A renormalized lower bound for the spin-1 XY chain

Each site n ∈ ℤ has a spin Sₙ of length 1 (ħ = 1), and

H = Σₙ [−SˣₙSˣₙ₊₁ − 0.75 SʸₙSʸₙ₊₁].

Bound the ground-state energy per site, e, by consistent marginals that a matrix-product tensor compresses.

Bounds are rounded outwards (lower ones down, upper ones up). Gaps come from the printed numbers.

Take the matrix-product state with A(+) = [[−13, 7], [−7, 0]], A(0) = [[20, 0], [0, 8]] and A(−) = [[−13, −7], [7, 0]]. On the entries 11, 12, 22 of a symmetric M, its transfer map M → ΣAMAᵀ is [[738, 0, 98], [0, 62, 0], [98, 0, 64]], with leading eigenvalue 401 + √123173 ≈ 751.96. Contracting with the fixed point [[0.875, 0], [0, 0.125]] (shown rounded) on both sides gives ⟨SˣₙSˣₙ₊₁⟩ = 0.9374 and ⟨SʸₙSʸₙ₊₁⟩ = 0.1518, so e ≤ −1.0512. Bond dimension χ = 32 gives e ≤ −1.05364. The best product state found has −1.00000, which puts the correlation energy at about 0.05364. Gaps to −1.05364, in brackets below, are fractions of that.

Minimizing the energy over density matrices of a window whose left and right marginals agree gives e ≥ −1.25001 on 2 sites (366%), −1.095 on 3 (77%), −1.069 on 4 (29%) and −1.0589 on 5 (9.8%), the last in 2 s.

Beyond four sites, keep only ω = (1⊗W⊗1)ρ(1⊗W⊗1)ᵀ, of side 9χ², where W sends the inner spins to the product of their matrices: ++ → [[120, −91], [91, −49]], +0 → [[−260, 56], [−140, 0]], +− → [[218, 91], [91, 49]], 0+ → [[−260, 140], [−56, 0]], 00 → [[400, 0], [0, 64]], 0− → [[−260, −140], [56, 0]], −+ → [[218, −91], [−91, 49]], −0 → [[−260, −56], [140, 0]], −− → [[120, 91], [−91, −49]], and so on. If R and L multiply in one more spin's matrix on the right and on the left, the next length's ω′ ⪰ 0 has tr_right ω′ = (1⊗R)ω(1⊗R)ᵀ and tr_left ω′ = (L⊗1)ω(L⊗1)ᵀ. The state is also averaged over the rotation by π about z and the rotation by π about x, which the four-site ρ must respect. The true state meets all these conditions whatever the tensor, so each entry below is a lower bound on e. A column ends when it stalls, closes the gap or grows costly.

sites | side of ρ | the tensor above | a χ = 3 tensor with energy −1.05351
6 | 729 | −1.0560 (4.4%), 0.2 s | −1.0557 (3.8%), 2 s
8 | 6561 | −1.0547 (2.0%), 0.3 s | −1.05405 (0.76%), 3 s
12 | 3¹² | −1.05447 (1.5%), 0.5 s | −1.05378 (0.26%), 9 s
16 | 3¹⁶ | −1.05447 (1.5%), 0.7 s | −1.05377 (0.24%), 13 s
24 | 3²⁴ | not run | −1.05377 (0.24%), 25 s

Compression leaves a gap of 0.00013 at best in this table, 40 times smaller than the 0.00526 of five full sites. A random χ = 2 tensor gives −1.0581 (8.3%) on 12 sites. Altogether −1.05377 ≤ e ≤ −1.05364. The lower bound comes from the table's entry for 24 sites and χ = 3, and the upper from the state with χ = 32, by separate certificates that are not printed.

uncertified mean | optimum on 24 sites, χ = 3 | a trial state of large χ
SˣₙSˣₙ₊₁ | 0.9273 | 0.9283
SʸₙSʸₙ₊₁ | 0.1686 | 0.1671